The best order of 5 unequal ions in a linear harmonic trap

5 classical particles move on the x axis: 2 of kind A (charge q = 1, trap energy 2x²), 2 of kind B (charge q = 2, trap energy 0.5x²) and 1 of kind C (charge q = 2, trap energy x²). A pair at distance r adds qq′/r. Find the order in the ground state, and enclose its energy E₀.

Bounds, including the cost of other orders, are rounded outwards (lower ones down, upper ones up), and the closest rival's energy down and its slack up. Percentages come from the printed bounds.

Clusters first. Write each trap energy as kx²/2. The k total 12, so Lagrange's identity bounds the trap energy below by Σ_pairs kk′r²/24, and each pair can be minimized alone.
pair | number | energy | best r | minimum
AA | 1 | (2/3)r² + 1/r | 0.909 | 1.6510
AB | 4 | (1/6)r² + 2/r | 1.817 | 1.6510
AC | 2 | (1/3)r² + 2/r | 1.442 | 2.0801
BB | 1 | (1/24)r² + 4/r | 3.634 | 1.6510
BC | 2 | (1/12)r² + 4/r | 2.884 | 2.0801
So E₀ ≥ 18.22. The sum of a triple's three such pair energies has the minimum (certified as below) AAB 5.135 (×2), AAC 6.144 (×1), BAB 4.953 (×2), BAC 5.831 (×4), BCB 6.082 (×1). Each pair lies in 3 triples, and dividing the total by 3 gives E₀ ≥ 18.57. The 5 clusters of 4, divided by 3, give 19.41.

In a fixed order each pair energy is convex in x′ − x, so it lies above its tangent at trial positions, a constant force qq′/r². The particles then decouple. With G the net force on one from the others, minimizing kx²/2 − Gx gives E ≥ E_trial − Σ (kx − G)²/(2k) for that whole order. Take BAACB at −2.1, −0.6, 0, 1, 2.5. For each later particle, a row gives the distance, the pair energy and the force on that particle.
B₁ | 1.5, 1.333, 0.889 | 2.1, 0.952, 0.454 | 3.1, 1.29, 0.416 | 4.6, 0.87, 0.189
A₂ | 0.6, 1.667, 2.778 | 1.6, 1.25, 0.781 | 3.1, 0.645, 0.208
A₃ | 1, 2, 2 | 2.5, 0.8, 0.32
C₄ | 1.5, 2.667, 1.778
particle | G | kx | slack
B₁ | −1.948 | −2.1 | 0.012
A₂ | −2.878 | −2.4 | 0.029
A₃ | 0.912 | 0 | 0.10
C₄ | 1.419 | 2 | 0.084
B₅ | 2.495 | 2.5 | 1.3×10⁻⁵
The rows' pair energies sum to 4.445 + 3.562 + 2.8 + 2.667, and the trap adds 7.050. The minimum for BAACB is therefore in [20.29, 20.53].

trial for BAACB | lower | upper | gap/E₀
equal spacing 1.1 from −2, matched to the equilibrium | 15.0 | 22.0 | 34%
equilibrium rounded to 0.1 | 20.29 | 20.53 | 1.2%
equilibrium rounded to 0.01 | 20.4861 | 20.4880 | 0.0093%
equilibrium rounded to 0.001 | 20.487637 | 20.487656 | 9.3×10⁻⁵%
Measured from the final upper bound, the cluster bounds leave 11%, 9.4% and 5.3%.

The closest rival, BBAAC, taken at −2.7, −1.2, −0.2, 0.4, 1.5, has the unbalanced forces 0.167, −0.352, −0.35, 0.514, 0.12, so it can't go below its energy less its slack, 21.472 − 0.128 = 21.344. Certifying all 16 orders (up to reflection) at their equilibria, in interval arithmetic, took 0.02 s.
rank | order | spacings | E, at least
1 | BAACB | 1.44, 0.65, 0.92, 1.52 | 20.487652
2 | BBAAC | 1.44, 1.02, 0.64, 1.10 | 21.452
3 | BACAB | 1.44, 0.77, 0.77, 1.44 | 21.74
4 | BAABC | 1.45, 0.64, 0.88, 1.15 | 22.52
5 | BABAC | 1.43, 0.74, 0.76, 1.09 | 23.60
6 | ACABB | 0.72, 0.80, 1.04, 1.42 | 24.27
7 | AACBB | 0.63, 0.78, 1.18, 1.39 | 24.43
8 | ABACB | 0.69, 0.81, 0.92, 1.50 | 24.92
9 | AABCB | 0.62, 0.75, 1.05, 1.46 | 25.45
10 | ABCAB | 0.66, 0.97, 0.73, 1.44 | 26.71
11 | ACBAB | 0.68, 0.95, 0.70, 1.43 | 26.94
12 | ABABC | 0.68, 0.80, 0.90, 1.12 | 27.13
13 | AABBC | 0.61, 0.73, 1.04, 1.08 | 27.87
14 | ABBAC | 0.64, 0.94, 0.71, 1.07 | 28.87
15 | ABCBA | 0.63, 0.94, 0.94, 0.63 | 32.19
16 | ABBCA | 0.62, 0.92, 0.91, 0.65 | 32.57
The first equilibrium's energy is at most 20.487653. So 20.487652 ≤ E₀ ≤ 20.487653, and the ground state is BAACB. Any inequivalent order costs at least 0.96 more, about 4.7% of E₀.